Free energy of a mixed-spin Heisenberg cluster of six sites

Quantum spins a of size 5/2 and b, c, d, e, f of size 1/2 have H = ΣJ S·S′ = a·c + a·d + a·e + a·f + 3 (b·c + b·d). With ħ and Boltzmann's constant 1, bound F = −T ln Z at T = 3.

Bounds are rounded outwards (lower ones down, upper ones up), and the gaps between them come from the printed numbers.

There are 6 × 2⁵ = 192 states. With X = S(S + 1) = 35/4 and 3/4, the means mₙ of Hⁿ over them are m₁ = 0, m₂ = ΣJ²XX′/3 = (4×(3/4)×(35/4) + 2×9×(3/4)²)/3 = 97/8 and, with no triangles, m₃ = −ΣJ³XX′/6 = −(4×(3/4)×(35/4) + 2×27×(3/4)²)/6 = −151/16. Exact integer traces give the next ones as 12699/32, −60065/64, 76891/4, −5253759/64.

Adding angular momenta, a·(c + d + e + f) ≥ −7 and 3 b·(c + d) ≥ −3, so H ≥ −10. Parallel spins give the ceiling 13/2.

Z/192 is the mean over the spectrum of φ(x) = exp(−(1/3)x), whose derivatives alternate in sign. A Gauss, Radau or Lobatto rule replaces the spectrum by a few weighted nodes with the same first K moments. It fixes none, one or both of those two ends as nodes, and the others are the roots of an orthogonal polynomial. By Hermite's remainder it overestimates Z if it has a node at −10, and otherwise underestimates it.
K = 2: Radau gives (97/897) φ(−10) + (800/897) φ(97/80) ≈ 3.0313 + 0.5953, so F ≥ −19.638.
   Radau gives (338/435) φ(−97/52) + (97/435) φ(13/2) ≈ 1.4470 + 0.0255, so F ≤ −16.933.
K = 3: Lobatto gives 0.05215 φ(−10) + 0.7916 φ(−88/141) + 0.1562 φ(13/2) ≈ 1.462 + 0.975 + 0.018, so F ≥ −18.467.
   Gauss, from the roots of 776x² + 604x − 9409, gives 0.4445 φ(−3.893) + 0.5555 φ(3.115) ≈ 1.627 + 0.197, so F ≤ −17.575.
K = 4: Radau, from the roots of 41434x² − 71209x − 376943, gives 0.02801 φ(−10) + 0.5745 φ(−2.277) + 0.3975 φ(3.996) ≈ 0.785 + 1.227 + 0.105, so F ≥ −18.023.
   Radau, from the roots of 18202x² + 81416x − 95255, gives 0.2407 φ(−5.436) + 0.6550 φ(0.9628) + 0.1043 φ(13/2) ≈ 1.474 + 0.475 + 0.012, so F ≤ −17.792.
K = 5: Lobatto, from the roots of 121438x² + 240356x − 824509, gives 0.0166086 φ(−10) + 0.359173 φ(−3.77690) + 0.539045 φ(1.79765) + 0.08517 φ(13/2) ≈ 0.46557 + 1.26493 + 0.29607 + 0.00976, so F ≥ −17.906.
   Gauss, from the roots of x³ + 2.12470x² − 31.0756x − 16.3245, gives 0.14048 φ(−6.5119) + 0.60916 φ(−0.51172) + 0.25036 φ(4.899) ≈ 1.2311 + 0.7225 + 0.0489, so F ≤ −17.855.
K = 6: Radau, from the roots of x³ − 1.25839x² − 25.2614x + 14.4530, gives 0.011927 φ(−10) + 0.24633 φ(−4.7293) + 0.5635 φ(0.5634) + 0.1782 φ(5.424) ≈ 0.3343 + 1.1917 + 0.4670 + 0.0292, so F ≥ −17.886.
   Radau, from the roots of x³ + 7.1415x² − 8.6359x − 42.578, gives 0.074106 φ(−7.5378) + 0.4437 φ(−2.187) + 0.4098 φ(2.583) + 0.07239 φ(13/2) ≈ 0.9142 + 0.9198 + 0.1732 + 0.0083, so F ≤ −17.875.

Twenty traces took 0.02 s. Gaps are relative to −T ln 192 − F, which is 2.11 at the last row's midpoint.
K | F ≥ | F ≤ | gap
6 | −17.8852 | −17.8751 | 0.48%
7 | −17.8798 | −17.8781 | 0.081%
8 | −17.87912 | −17.87886 | 0.012%
9 | −17.878963 | −17.878932 | 0.0015%
10 | −17.8789489 | −17.8789451 | 0.00018%
11 | −17.87894635 | −17.87894600 | 1.7×10⁻⁵%
For the lower bound at K = 6, the bond-by-bond floor −23/2 gives −17.8896, and the floor −9.12 from a certified diagonalization gives −17.8824.

The susceptibility has χT = tr M²e^(−H/T)/Z, with M = ΣSᶻ. The same rules bound that trace, on the spectrum weighted by M², and it is divided by the opposite bound on Z. The mean of M² over all states is ΣX/3 = 25/6, that of M²H is (2/9)ΣJXX′ = 79/12, and higher powers of H give 1339/24, 4145/24, 20099/12, 1091029/192. With K = 12:
T | F ≥ | F ≤ | χT ≥ | χT ≤
12 | −63.605 | −63.604 | 3.638 | 3.639
6 | −32.590 | −32.589 | 3.159 | 3.160
3 | −17.879 | −17.878 | 2.373 | 2.374
3/2 | −11.854 | −11.853 | 1.428 | 1.429
3/4 | −10.050 | −10.040 | 0.81 | 0.85